Frustrated array of π junctions at offset charge 1/2 on the maple-leaf lattice: moment bootstrap

On the infinite maple-leaf lattice (the 3.3.3.3.6 tiling, whose bonds form disjoint hexagons, disjoint triangles and dimers), each site has a phase θ and an integer charge n = −i∂/∂θ. A site has 2 hexagon bonds, 2 triangle bonds and 1 dimer bond. With ν = n − 1/2 and θ_ij = θ_i − θ_j,
H = ½ Σ ν_i² + ¼ Σ_hexagon cos θ_ij + ¾ Σ_triangle cos θ_ij + ¼ Σ_dimer cos θ_ij.
Bound the ground-state energy per site, e.

Bounds and proved ranges are rounded outwards (lower ends down, upper ends up). Gaps come from the rounded bounds.

A first lower bound is an uncertainty relation. Let C + iS = −¼ Σ_hexagon exp i(θ − θ_j) − ¾ Σ_triangle exp i(θ − θ_j) − ¼ exp i(θ − θ_dimer) around a site, so that C² + S² ≤ 81/16. For A = ν − i(0.4)S, A†A ≥ 0 reads ν² ≥ 0.4C − 0.16S². A site's energy is at least ½ν² − ½C ≥ 0.08C² − 0.3C − 0.405, so e ≥ −0.68625. Using instead ν² ≥ 1/4 and C ≤ 9/4 gives −1.

Trial states give the upper bounds −0.085 from a mean-field product with ⟨n⟩ = 0.50 and |⟨exp iθ⟩| = 0.71 to 0.73; −0.116 from a product of clusters of 3 sites.

The bootstrap works with the moments of a large periodic lattice's ground state, which stays a ground state when averaged over the space group, complex conjugation, the global phase and (θ, ν) → (−θ, −ν). Let 1 be a neighbour of site 0 across a hexagon bond, 2 be a neighbour across a triangle bond and 3 be a neighbour across a dimer bond, with a prime for another such neighbour, and average over the choices. Products are Weyl-ordered. Then
e = ½⟨ν²⟩ + ¼⟨cos(θ₀ − θ₁)⟩ + ¾⟨cos(θ₀ − θ₂)⟩ + (1/8)⟨cos(θ₀ − θ₃)⟩.
Minimizing this under constraints that the ground state obeys gives a lower bound. For any operators O, the matrix ⟨O†O′⟩ is positive (positivity), and ⟨[H, O]⟩ = 0 (stationarity). As no O can lower the energy, the matrix G(O, O′) = ½⟨O†[H, O′] + O′†[H, O]⟩ is positive too (stability). For example,
⟨[H, ν₀ exp i(θ₀ − θ₁)]⟩ = 1/8 + (1/8)⟨cos(θ₁ − θ₁′)⟩ + ¾⟨cos(θ₁ − θ₂)⟩ + (1/8)⟨cos(θ₁ − θ₃)⟩ − ⟨ν₀ν₁ cos(θ₀ − θ₁)⟩ + ⟨ν₀² cos(θ₀ − θ₁)⟩ − (1/8)⟨cos(2θ₀ − 2θ₁)⟩ − (1/8)⟨cos(2θ₀ − θ₁ − θ₁′)⟩ − ¾⟨cos(2θ₀ − θ₁ − θ₂)⟩ − (1/8)⟨cos(2θ₀ − θ₁ − θ₃)⟩ = 0
⟨[H, ν₀ exp i(θ₀ − θ₂)]⟩ = 3/8 + ¼⟨cos(θ₁ − θ₂)⟩ + (3/8)⟨cos(θ₂ − θ₂′)⟩ + (1/8)⟨cos(θ₂ − θ₃)⟩ − ⟨ν₀ν₂ cos(θ₀ − θ₂)⟩ + ⟨ν₀² cos(θ₀ − θ₂)⟩ − (3/8)⟨cos(2θ₀ − 2θ₂)⟩ − ¼⟨cos(2θ₀ − θ₁ − θ₂)⟩ − (3/8)⟨cos(2θ₀ − θ₂ − θ₂′)⟩ − (1/8)⟨cos(2θ₀ − θ₂ − θ₃)⟩ = 0
G(ν, ν) = −¼⟨cos(θ₀ − θ₁)⟩ − ¾⟨cos(θ₀ − θ₂)⟩ − (1/8)⟨cos(θ₀ − θ₃)⟩
G(exp(iθ), exp(iθ)) = 1/2
G(ν exp(iθ), ν exp(iθ)) = 1/8 + (3/2)⟨ν²⟩ − ¼⟨cos(θ₀ − θ₁)⟩ − ¾⟨cos(θ₀ − θ₂)⟩ − (1/8)⟨cos(θ₀ − θ₃)⟩
G(exp(iθ), ν exp(iθ)) = 1/4 + ⟨ν²⟩

The first rung is positivity for the operators 1, ν₀, and ν_j and exp ±iθ_0j for the 5 neighbours j of site 0. Later rungs add stationarity and stability, which grow with the moments in use, and these groups of operators (not counting any that the first rung has):
phases (30 operators): exp iθ within three steps
far (41 operators): ν and exp iθ_ij on bonds with an end within one step
two-step (38 operators): exp iθ_ik for two-step paths ijk that contain site 0
doubles (10 operators): exp 2iθ_ij on bonds at site 0
kicks (32 operators): exp iθ_i times 1, ν_i, ν_j or exp iθ_ij on the same bonds
currents (20 operators): ν_i exp ±iθ_ij there
integers: ⟨O†N(N − 1)O′⟩ is positive for phase factors O, as N = n₀ or n₀ + n_j is a whole number
Each dual certificate is checked in interval arithmetic. Its residual is controlled by a priori bounds from ⟨ν²⟩ ≤ 2.6, which holds because e is at most the energy of n = 0.

Each row keeps the earlier constraints. Where there was a choice, the first column shows the gap that each candidate would leave, and the best was taken. Gaps to −0.116 are relative to the best trial state's gain over the state n = 0, which is 1/8 + 0.116 = 0.241.
gap if added | added | moments | largest matrix | e ≥ | gap | seconds (other candidates excluded)
– | first rung | 30 | 17 | −0.304 | 78% | 0.02
phases 78%, far 74%, two-step 61%, doubles 78%, kicks 52%, currents 53%, integers 77%, stationarity 78%, stability 78% | kicks | 137 | 32 | −0.242 | 52% | 0.03
phases 49%, far 51%, two-step 50%, doubles 52%, currents 52%, integers 51%, stationarity 51%, stability 52% | phases | 326 | 56 | −0.234 | 49% | 0.09
far 47%, two-step 47%, doubles 49%, currents 49%, integers 46%, stationarity 48%, stability 49% | integers | 472 | 56 | −0.227 | 46% | 0.1
far 44%, two-step 44%, doubles 46%, currents 43%, stationarity 45%, stability 46% | currents | 490 | 56 | −0.219 | 43% | 0.2
far 37%, two-step 36%, doubles 43%, stationarity 42%, stability 41% | two-step | 1338 | 75 | −0.202 | 36% | 1
far 35%, doubles 35%, stationarity 35%, stability 34% | stability | 2939 | 75 | −0.199 | 34% | 19
far 34%, doubles 34%, stationarity 33% | stationarity | 2939 | 75 | −0.196 | 33% | 20
far 32%, doubles 32% | doubles | 3214 | 85 | −0.193 | 32% | 28
– | far | 3796 | 118 | −0.191 | 31% | 45
The last rung has 427 stationarity equations. Its gap is 41% without currents, 37% without integers, 34% without two-step, 33% without stationarity, 32% without doubles, 32% without stability, 32% without far and still 31% without kicks or without phases.

Some optimal moments of the first and last rungs follow. They are uncertified, and quantities at an optimum use their unrounded values. Extremizing a moment on the last rung, with the energy held below the best trial state's, proves a range for it. A dash marks a first-rung moment that isn't in e, or a range that wasn't calculated.
moment | first rung | last rung | proved range
⟨ν²⟩ | 0.20 | 0.33 | 0.27 to 0.54
⟨cos(θ₀ − θ₁)⟩ | −0.41 | −0.45 | −0.62 to 0.09
⟨cos(θ₀ − θ₂)⟩ | −0.36 | −0.32 | −0.35 to −0.19
⟨cos(θ₀ − θ₃)⟩ | −0.251 | −0.055 | –
⟨ν₀ν₁⟩ | – | −0.054 | –
⟨cos(2θ₀ − 2θ₁)⟩ | – | 0.027 | –
At the last optimum, G(exp(iθ), ν exp(iθ))² ≤ G(exp(iθ), exp(iθ)) G(ν exp(iθ), ν exp(iθ)) reads 0.585² ≤ 0.500 × 0.985. In all, −0.191 ≤ e ≤ −0.116. Fitted to the last rung's moments, the operator A ≈ ν₀ + 0.31i Σ_hexagon sin θ_0j + 0.47i Σ_triangle sin θ_0j + 0.25i Σ_dimer sin θ_0j + 0.06i Σ_hexagon sin 2θ_0j + 0.057i Σ_triangle sin 2θ_0j + 0.016i Σ_dimer sin 2θ_0j has ⟨A†A⟩ = 0.032 before rounding, against 0.33 for its first term alone, so its square is a nearly tight constraint.

With kicks, phases, integers, currents and two-step added, at other Josephson couplings:
factor | e ≥ | trial state's e | ⟨ν²⟩
1/4 | 0.055 | 0.080 | 0.249 to 0.346
1/2 | −0.025 | 0.023 | 0.24 to 0.46
2 | −0.60 | −0.44 | 0.25 to 1.09
4 | −1.48 | −1.22 | 0.29 to 1.77